Positive kernels for the spin-3/2 chain with Ising couplings 2/(r² + 1) and a transverse field

Each site n ∈ ℤ has a spin Sₙ of length 3/2 (ħ = 1), and

H = Σₙ Σᵣ J(r) SˣₙSˣₙ₊ᵣ + Σₙ [−0.75 Sᶻₙ],

with J(r) = 2/(r² + 1) for every r ≥ 1. Bound the ground-state energy per site, e, with no cut-off on the range.

Bounds are rounded outwards (lower ones down, upper ones up), and each term of a lower bound is rounded down. Gaps and percentages come from the printed numbers.

For a block of ℓ adjacent spins with total spin T, let Q(ℓ) = (Tˣ)² ≥ 0. Summed over positions, it holds each pair at distance r < ℓ with weight 2(ℓ − r), and each (Sˣₙ)² with weight ℓ. Since J = 1, 2/5, 1/5, 2/17, 1/13, 2/37, … is convex, the numbers a(ℓ) = [J(ℓ − 1) − 2J(ℓ) + J(ℓ + 1)]/2 are positive: a(4) = 23/1105, a(5) = 73/8177, a(6) ≈ 0.00441, a(7) ≈ 0.00241, …. Per site, the sum of a(ℓ)Q(ℓ) over ℓ ≥ 4 is ½G(0) (Sˣₙ)² + Σᵣ G(r) SˣₙSˣₙ₊ᵣ, where G equals J for r ≥ 3 and continues inwards along a straight line, G(2) = 24/85, G(1) = 31/85 and G(0) = 38/85. G is called a positive kernel because this operator is nonnegative. Odd blocks have half-integer spin and Q ≥ 1/4, so it is even at least (1/4)[a(5) + a(7) + …] ≥ 0.0033.

Taking that operator out of H leaves J − G = 54/85 at r = 1 and 2/17 at r = 2, the short-range terms, and the self-energy −(19/85) (Sˣₙ)². This is the sum of the translates of

K = (27/85) (Sˣ₁Sˣ₂ + Sˣ₂Sˣ₃) + (2/17) Sˣ₁Sˣ₃ − (1/4) (Sᶻ₁ + Sᶻ₂ + Sᶻ₃) − (19/255) [(Sˣ₁)² + (Sˣ₂)² + (Sˣ₃)²],

and so at least K's lowest level per site. The sectors of K begin at −1.912405 for even parity of the number of steps down from all spins up and −1.911 for odd. So e ≥ −1.9125 + 0.0033 = −1.9092.

A matrix-product state of bond dimension 24, with blocks of over 49 spins bounded piecewise by Cauchy–Schwarz, gives e ≤ −1.832. It has ⟨Q(4)⟩ = 0.35, ⟨Q(5)⟩ = 2.39, ⟨Q(6)⟩ = 0.51, ⟨Q(7)⟩ = 2.56 and ⟨Q(12)⟩ = 1.00. Its Σ a(ℓ)[⟨Q(ℓ)⟩ − min Q(ℓ)] over 4 ≤ ℓ ≤ 49 is 0.042, which is 54% of the gap from −1.832 down to −1.9092.

Below, couplings that fit in a cluster are bounded by minimizing over density matrices with equal left and right marginals. The longer ones are each set to their least value, −2.25 J(r), or absorbed in a kernel that equals J at those distances. It is the straight line, or an optimized one that may hold any squares of weighted sums of 25 adjacent spins and reweight the odd blocks. A gap is the distance to −1.832 as a fraction of |e| ≈ 1.832.

spins | ΣJ beyond the cluster | bond by bond | gap | straight line | gap | optimized | gap | its time
3 | 0.75 | −3.359 | 83% | −1.878 | 2.5% | −1.851 | 1.0% | 0.09 s
4 | 0.55 | −3.224 | 76% | −1.870 | 2.1% | −1.845 | 0.71% | 1 s

Altogether −1.845 ≤ e ≤ −1.832. The lower bound comes from the table's optimized entry for four spins, by a separate certificate that is not printed. On four spins the optimized kernel leaves a gap of 0.013, 107 times smaller than the 1.392 from bounding far bonds one by one. The kernels there, and the uncertified means of SˣₙSˣₙ₊ᵣ, are:

r | J | straight-line G | optimized G | mean with the optimized G | in the trial state
0 | – | 0.28 | 0.22 | – | –
1 | 1.0 | 0.24 | 0.16 | −1.940 | −1.968
2 | 0.40 | 0.20 | 0.12 | 1.931 | 1.962
3 | 0.20 | 0.16 | 0.14 | −1.940 | −1.963